Lehmann's bounds on two ¹A₁′ levels of two electrons on charges 3/2, 1, 1 and 1 (centred triangle, R = 2 bohr)

Two electrons move in the continuum around fixed point charges: X(2), X(3) and X(4) form an equilateral triangle, at a distance R from X(1) at its centre, where R = 2. In atomic units Ĥ = h₁ + h₂ + 1/r₁₂, with h = −∇²/2 − (3/2)/r_X(1) − 1/r_X(2) − 1/r_X(3) − 1/r_X(4). Energies omit the Coulomb energy among the centres, 3·(3/2)/2 + 3·1/3.464 ≈ 3.116. The point group is D3h, with X(1) at (0, 0, 0), X(2) at (2.00, 0, 0), X(3) at (−1.00, 1.73, 0) and X(4) at (−1.00, −1.73, 0). In the sector ¹A₁′ (totally symmetric), the levels are E₀ ≤ E₁ ≤ …, with each multiplet counted once. Enclose the lowest few together.

Energy bounds are rounded outwards (lower ones and ρ down, upper ones up), and certified gaps are rounded up. The height above E₀ and its percentage come from the printed bounds.

The states of h below −0.455 are counted by the eigenvalues above 1 of its Birman–Schwinger kernel. Expanding that in 1540 Sturmians, with a bound on the rest, shows that eigenvalue number 31 is at most 0.975, so there are only 30: 7×a₁′ + 6×e′ + 4×a₂″ + 3×e″ + a₂′. Gaussian orbitals |i⟩ approximate those, and a₁′ + 2×e′ + e″ more allow for correlation. Bounds on their residuals prove h ≥ Σ eᵢ|i⟩⟨i| − 0.455(1 − P), where P projects on all 37. These are the main ones used below, with their radius about the centre of charge, their mean inverse distance from each kind of centre (which shows where they sit) and their e:

orbital | √⟨r²⟩ | ⟨1/r_X(1)⟩ | ⟨1/r_X(2)⟩ | e
1a₁′ | 1.14 | 1.50 | 0.51 | −2.6337
1e′ | 2.13 | 0.56 | 0.60 | −1.7544
2a₁′ | 2.42 | 0.75 | 0.55 | −1.5012
3a₁′ | 3.1 | 0.39 | 0.36 | −0.9648
4a₁′ | 4.5 | 0.34 | 0.28 | −0.7671
5a₁′ | 4.1 | 0.32 | 0.30 | −0.6822
6a₁′ | 5.8 | 0.23 | 0.21 | −0.5529

Without repulsion a configuration has its bare energy, the sum of its e. A state with an electron outside P is only known to lie above −2.6337 − 0.455 = −3.0887, a ceiling on every bound from these orbitals. Bazley's projection restores part of the repulsion: by Cauchy–Schwarz, 1/r₁₂ is at least the operator that is (Q r₁₂ Q)⁻¹ on a set Q of configurations and 0 elsewhere, so that replacement lowers every level.

Alone in Q, a configuration is lifted by 1/⟨r₁₂⟩, which is less than its true ⟨1/r₁₂⟩, while the others stay at their bare energies. The lowest few are:

sector | configuration | bare | ⟨r₁₂⟩ | bare + 1/⟨r₁₂⟩ | ⟨1/r₁₂⟩
¹A₁′ | (1a₁′)² | −2.6337 − 2.6337 = −5.2674 | 1.446 | −4.58 | 0.937
¹A₁′ | 1a₁′ 2a₁′ | −2.6337 − 1.5012 = −4.1349 | 2.394 | −3.72 | 0.643
¹A₁′ | 1a₁′ 3a₁′ | −2.6337 − 0.9648 = −3.5985 | 3.130 | −3.28 | 0.387
¹A₁′ | (1e′)² | −1.7544 − 1.7544 = −3.5088 | 2.414 | −3.09 | 0.619
¹A₁′ | 1a₁′ 4a₁′ | −2.6337 − 0.7671 = −3.4008 | 4.352 | −3.17 | 0.311
¹A₁′ | 1a₁′ 5a₁′ | −2.6337 − 0.6822 = −3.3159 | 4.007 | −3.07 | 0.309
¹A₁′ | 1a₁′ 6a₁′ | −2.6337 − 0.5529 = −3.1866 | 5.588 | −3.01 | 0.226

That projection supplies a ρ ≤ Eₙ. Take the lowest n Ritz functions ψ of K correlated Gaussians, with upper bounds λ and residuals r = (Ĥ − λ)ψ. If their matrix of (Ĥ − x)(Ĥ − ρ) has k negative eigenvalues, then at least k levels lie between x and ρ, so Eₙ₋ₖ > x. That is Lehmann's bound. Even with half its kinetic energy, h is certified to stay above −4.1. So with T the electrons' kinetic energy and any s > 0, Ĥ + c ≥ (T + s)/2 for c = 8.2 + s/2. Dividing the product by Ĥ + c gives a weighted bound, in which (ρ + c)μ takes the place of ‖r‖² when x is near λ, for a certified μ ≥ 2⟨r|(T + s)⁻¹|r⟩. For comparison, "one by one" estimates the gap from applying that to single functions from the top down, each taking as its ρ the better of the result for the level above and Bazley's bound on it.

¹A₁′ has 8·9/2 (a₁′⊗a₁′) + 8·9/2 (e′⊗e′) + 4·5/2 (a₂″⊗a₂″) + 4·5/2 (e″⊗e″) + 1·2/2 (a₂′⊗a₂′) = 93 configurations. With Q made from the lowest orbitals:

orbitals | size of Q | E₀ ≥ | E₁ ≥ | E₂ ≥
1 | 1 | −4.5759 | −4.1349 | −3.5985
3 | 2 | −4.5662 | −4.1349 | −3.5985
4 | 4 | −4.5397 | −3.6435 | −3.5985
5 | 5 | −4.5371 | −3.6435 | −3.5985
8 | 10 | −4.5346 | −3.6431 | −3.4008
13 | 18 | −4.5286 | −3.6308 | −3.3159
18 | 30 | −4.5258 | −3.6274 | −3.2766
30 | 66 | −4.5224 | −3.6225 | −3.2721
33 | 81 | −4.5110 | −3.6095 | −3.2709
37 | 93 | −4.5045 | −3.6036 | −3.2705

Take n = 2, ρ = −3.271, s = 2 and c = 9.2. In brackets is each Ritz value's gap to its weighted lower bound, with both rounded outwards:

K | λ₀ | λ₁ | seconds
8 | −4.438 (0.332) | −3.508 (1.105) | 0.5
16 | −4.455 (0.057) | −3.539 (0.395) | 1.4
32 | −4.460 (0.011) | −3.548 (0.069) | 3.5
64 | −4.4610 (0.0014) | −3.5495 (0.0093) | 11
128 | −4.46110 (0.00015) | −3.5496 (0.0012) | 39
256 | −4.461112 (0.000017) | −3.54970 (0.00014) | 160

At K = 256, the certified gaps compare with the estimates from the matrix's diagonal alone:

level | ‖r‖²/(ρ − λ) | unweighted gap | μ(ρ + c)/(ρ − λ) | weighted gap | one by one
E₀ | 0.0286/1.190112 ≈ 0.024 | 0.025 | 3.23×10⁻⁶·5.929/1.190112 ≈ 1.6×10⁻⁵ | 0.000017 | 2.0×10⁻⁵
E₁ | 0.0328/0.27870 ≈ 0.12 | 0.12 | 6.54×10⁻⁶·5.929/0.27870 ≈ 0.00014 | 0.00014 | 0.00014

level | leading configurations (uncertified) | best enclosure | height above E₀
E₀ | (1a₁′)² 91%, 1a₁′ 2a₁′ 7% | [−4.461129, −4.461112] | —
E₁ | 1a₁′ 2a₁′ 79%, 1a₁′ 4a₁′ 8% | [−3.54984, −3.54970] | [0.911272, 0.911429] (±0.0086%)